Certified correlations of a spin-(1, ½, 1) Heisenberg strip with three sites, one triangle and one pendant spin per cell

Each cell n ∈ ℤ has spins aₙ, bₙ and cₙ of lengths 1, ½ and 1 (ħ = 1), and

H = Σₙ [0.75 (aₙ·bₙ + aₙ·aₙ₊₁) + aₙ·cₙ + cₙ·aₙ₊₁].

Bound the mean of O = bₙ·cₙ, averaged over n, in every ground state, and then other correlations.

Bounds are rounded outwards (lower ones down, upper ones up). Widths come from the printed bounds.

The spectrum of O runs from −1 to 0.5. A matrix-product state of bond dimension χ = 48 has energy at most U = −2.739 per cell. A ground state of H is a trial state for H + tΣₙO, so if that operator's energy is at least L(t), then t⟨O⟩ ≥ L(t) − U.

For t = 1, that operator is the sum of the translates of

K = 0.75 a₁·b₁ + a₁·c₁ + c₁·a₂ + 0.75 a₁·a₂ + b₁·c₁.

The sectors of K begin at −3.25 for total spin ½, −2.375 for 3/2, 0.125 for 5/2 and 3.625 for 7/2. So ⟨O⟩ ≥ (−3.25 + 2.739)/1 ≥ −0.511.

Averaged over translations, any state's density matrix on the consecutive sites c₁, a₂, b₂, c₂, a₃, b₃, c₃, a₄ (written c₁…a₄) has equal marginals on its first and last five spins. Minimizing the energy over all such matrices, at round values of t picked with hindsight from the optimization below, gives:

t | L(t) | ⟨O⟩
−1 | −3.182 | ≤ 0.443
−0.5 | −2.955 | ≤ 0.432
−0.2 | −2.8261 | ≤ 0.436
0.1 | −2.7088 | ≥ 0.302
0.2 | −2.6736 | ≥ 0.327
0.5 | −2.621 | ≥ 0.236

With t optimized for each side, and shown rounded, the interval closes as follows. Each row rests on separate certificates, which are not printed. At infinite t, H drops out, which leaves a bound on O alone, such as an end of its spectrum. Widths are fractions of the operator's spectral range.

best cluster tried of each length, by L(0) | L(0) | best t (lower, upper) | ⟨O⟩ | width | time
a₁…a₂ | −3.158 | 0.897, −∞ | −0.506 to 0.5 | 67% | 0.05 s
c₁…a₃ | −2.857 | 0.347, −∞ | −0.163 to 0.5 | 44% | 0.1 s
a₁…c₂ | −2.830 | 0.3514, −4.6 | 0.071 to 0.495 | 28% | 0.2 s
a₁…a₃ | −2.750 | 0.255, −0.47 | 0.316 to 0.439 | 8.2% | 0.3 s
c₁…a₄ | −2.7462 | 0.23, −0.36 | 0.327 to 0.430 | 6.9% | 2 s

Without any U, c₁…a₄ allows −1 to 0.5; with U = −1.791 (χ = 1), −1 to 0.5; with U = −2.612 (χ = 2), 0.001 to 0.5; with U = −2.71199 (χ = 4), 0.242 to 0.469.

The same method bounds other means. The last two columns, from the density matrix that gives L(0) and from the trial state, are uncertified.

operator | spectral range | proved on c₁…a₄ | width | at L(0) | trial state
aₙ·bₙ | 1.5 | −0.865 to −0.727 | 9.2% | −0.803 | −0.807
aₙ·cₙ | 3 | −1.291 to −1.022 | 9.0% | −1.163 | −1.161
aₙ·aₙ₊₁ | 3 | 0.084 to 0.374 | 9.7% | 0.237 | 0.252
bₙ·cₙ | 1.5 | 0.327 to 0.430 | 6.9% | 0.384 | 0.381
(cₙ·aₙ₊₁)² | 3 | 1.827 to 2.230 | 13% | 2.020 | 2.026
bₙ·aₙ₊₁ | 1.5 | −0.201 to −0.002 | 13% | −0.100 | −0.097
bₙ·bₙ₊₁ | 1 | 0.002 to 0.131 | 13% | 0.075 | 0.059
cₙ·cₙ₊₁ | 3 | 0.431 to 0.704 | 9.1% | 0.580 | 0.620
bₙ·cₙ₊₁ | 1.5 | −0.060 to 0.228 | 19% | 0.109 | 0.144

These averages over n have consequences. The spins aₙ and bₙ are entangled for at least some n, as −0.727 < −0.5, the limit for separable states. The spins aₙ and cₙ are entangled for at least some n, as −1.022 < −1. The term 0.75 aₙ·aₙ₊₁ has a positive mean energy, at least 0.063. The sign of ⟨bₙ·cₙ₊₁⟩ stays open.